Bounds on the spin states of a linear bridge between two t₂g³ ions

The cluster has eight orbitals and 10 electrons, with model parameters in eV:
- ion A: orbitals xz, yz and xy at ε = −9, with xz raised by 0.5; U = 6, J = 1
- ligand L: orbitals x and y at ε = 0; no interaction
- ion B: orbitals xz, yz and xy at ε = −9, with xz raised by 0.5; U = 6, J = 1
Each atom has Σ εᵢnᵢ + U Σ nᵢ↑nᵢ↓, plus Kanamori's (U − 5J/2)nᵢnⱼ − 2J Sᵢ·Sⱼ + J(c†ᵢ↑c†ᵢ↓cⱼ↓cⱼ↑ + h.c.) for each pair of its orbitals. The hopping −t Σσ (c†ᵢσ cⱼσ + h.c.) has t = 0.9 for A(xz)–L(x), A(yz)–L(y), B(xz)–L(x) and B(yz)–L(y).

E(S) is this finite model's lowest energy with total spin S, measured from −35 eV, the rounded minimum without hopping. Which spin is lowest, and how much of the Hilbert space does a proof need?

Bounds are rounded outwards (lower ones down, upper ones up, after a tiny safety margin that can shift even round values). Unless stated otherwise, differences and percentages come from the printed numbers, and those marked ≤ are rounded up.

Write n(s) for an atom with n electrons and spin s. The atomic multiplets used below are
- A: 3(3/2) at −17.5; 4(1) at −12.5 and −12; 5(1/2) at −4
- L: 0 for any filling
- B: 2(1) at −15 and −14.5; 3(3/2) at −17.5; 3(1/2) at −14.618 and −14.5; 4(1) at −12.5 and −12

Sort the states of spin S into classes by the multiplet on each atom, merging classes that differ by a symmetry of the bond pattern. If a state's parts have lengths xₖ, then ⟨H⟩ ≥ Σ fₖxₖ² − 2Σ τₖₗxₖxₗ, where fₖ is class k's atomic energy and τₖₗ, for l < k, is the norm of the hopping between two classes. So this comparison matrix's lowest eigenvalue bounds E(S) from below. H also conserves the parity of the electron count in each of {A(xz), L(x), B(xz)}, {A(yz), L(y), B(yz)}, A(xy) and B(xy), so each parity sector can have its own matrix, and E(S) is at least the least of their bounds. Numerically a lowest state lies in (even, even, odd, odd) for S = 0 and 3. There the matrix has 47 classes for S = 0 and five classes for S = 3, of which the table lists the main ones.

class | A L B | f | τ to earlier rows, S = 0 | τ to earlier rows, S = 3 | x² at the bound, S = 0 | true weight
1 | 3(3/2) 4(0) 3(3/2) | 0 | – | – | 0.887 | 0.889
2 | 4(1) 3(1/2) 3(3/2) | 5 | 1.27 to 1 | 1.27 to 1 | 0.058 | 0.057
3 | 4(1) 3(1/2) 3(3/2) | 5.5 | 1.27 to 1 | 1.27 to 1 | 0.048 | 0.048
4 | 4(1) 3(1/2) 3(1/2) | 7.882 | – | no such state | 0.0001 | 0.00002
5 | 4(1) 3(1/2) 3(1/2) | 8 | – | no such state | 0.0002 | 0.00005
6 | 4(1) 4(0) 2(1) | −12.5 − 14.5 + 35 = 8 | 1.04 to 2, 0.473 to 4, 0.735 to 5 | no such state | 0.001 | 0.0009
7 | 4(1) 4(0) 2(1) | −12 − 15 + 35 = 8 | 1.04 to 3 | no such state | 0.0008 | 0.0008
8 | 4(1) 3(1/2) 3(1/2) | 8.382 | 0.766 to 7 | no such state | 0.0001 | 0.00005
9 | 4(1) 3(1/2) 3(1/2) | 8.5 | 0.735 to 7 | no such state | 0.0001 | 0.00004
10 | 4(1) 2(0) 4(1) | 10 | 1.47 to 2, 1.08 to 4, 1.04 to 5 | no such state | 0.001 | 0.001
11 | 4(1) 2(0) 4(1) | 10.5 | 0.735 to 2, 0.735 to 3, 0.335 to 4, 0.520 to 5, 0.541 to 8, 0.520 to 9 | no such state | 0.001 | 0.001
12 | 4(1) 2(1) 4(1) | 10.5 | 0.520 to 2, 0.520 to 3, 0.473 to 4, 0.735 to 5, 0.766 to 8, 0.735 to 9 | 0.900 to 2, 0.900 to 3 | 0.0007 | 0.0006
13 | 4(1) 2(0) 4(1) | 11 | 1.47 to 3, 0.669 to 8, 1.04 to 9 | no such state | 0.0009 | 0.0008
14 | 5(1/2) 2(1) 3(3/2) | 13.5 | 0.900 to 2, 0.900 to 3 | 0.900 to 2, 0.900 to 3 | 0.0009 | 0.0009
the rest | … | … | … | … | 0.0003 | 0.0002

With their entries unrounded, the whole matrices' lowest eigenvalues are at least −0.6210 and −0.5827. Next, keep all states below a cut in f. Alone they give an upper bound. Keeping their coupling to the rest, whose own block is replaced by floors from its comparison matrix, gives a lower bound. For S = 0 the cuts keep 1, 1, 29, 182 and 626 of 1176 states. The last row is a verified diagonalization, and the others took 24 s in all.

method | E(0) | E(1) | E(2) | E(3)
classes by charge alone | ≥ −1.0217 | ≥ −1.0217 | ≥ −0.8375 | ≥ −0.6073
classes by multiplet | ≥ −0.6727 | ≥ −1.0807 | ≥ −0.9768 | ≥ −0.6002
classes by multiplet and parity | ≥ −0.6210 | ≥ −0.7198 | ≥ −0.7119 | ≥ −0.5827
cut at 1 eV | [−0.621, 0.001] | [−0.720, 0.001] | [−0.712, 0.001] | [−0.583, 0.001]
cut at 3 eV | [−0.621, 0.001] | [−0.720, 0.001] | [−0.712, 0.001] | [−0.583, 0.001]
cut at 6 eV | [−0.6210, −0.5588] | [−0.708, −0.558] | [−0.6355, −0.5588] | [−0.5827, −0.5588]
cut at 10 eV | [−0.6209, −0.5702] | [−0.6377, −0.5683] | [−0.6124, −0.5645] | [−0.5827, −0.5588]
cut at 16 eV | [−0.6185, −0.6161] | [−0.6126, −0.6106] | [−0.6004, −0.5994] | [−0.5827, −0.5826]
all states | [−0.61791, −0.61790] | [−0.61206, −0.61205] | [−0.60032, −0.60031] | [−0.58266, −0.58265]

For S = 0 the multiplet bound in the sector shown misses the last row's upper end by 0.0031 eV, or 0.50% of |E(0)|, which measures the gain from hopping. Making the true state's couplings between classes all negative accounts for 19% of the unrounded slack; that part is interference around loops of classes. Finer classes needn't help: for S = 1 and 2, splitting the charge classes by multiplet lowers the bound. The ground state is a singlet, and the triplet is 5.84 to 5.86 meV higher. Given its upper bound, the rows down to the cut at 16 eV already exclude the other spins shown. Comparing the bounds by multiplet and parity with each other would wrongly favour S = 1. Successive intervals from S = 0 are in the ratio 1 : 2.01 : 3.02, where a Heisenberg coupling gives 1 : 2 : 3 and pure double exchange gives equal ones.

With every hopping scaled, the bound by multiplet and parity and a numerical eigenvector give these brackets.

factor | E(0) | E(1) | E(2) | E(3) | width/|E(0)|
0.25 | [−0.03866, −0.03865] | [−0.03900, −0.03863] | [−0.03900, −0.03857] | [−0.03851, −0.03850] | ≤0.03%
0.5 | [−0.15466, −0.15461] | [−0.1603, −0.1542] | [−0.1602, −0.1533] | [−0.15218, −0.15217] | 0.032%
1.5 | [−1.423, −1.387] | [−1.989, −1.361] | [−1.833, −1.310] | [−1.23251, −1.23250] | 2.6%
2 | [−2.657, −2.455] | [−4.249, −2.389] | [−3.530, −2.251] | [−2.04126, −2.04125] | 8.2%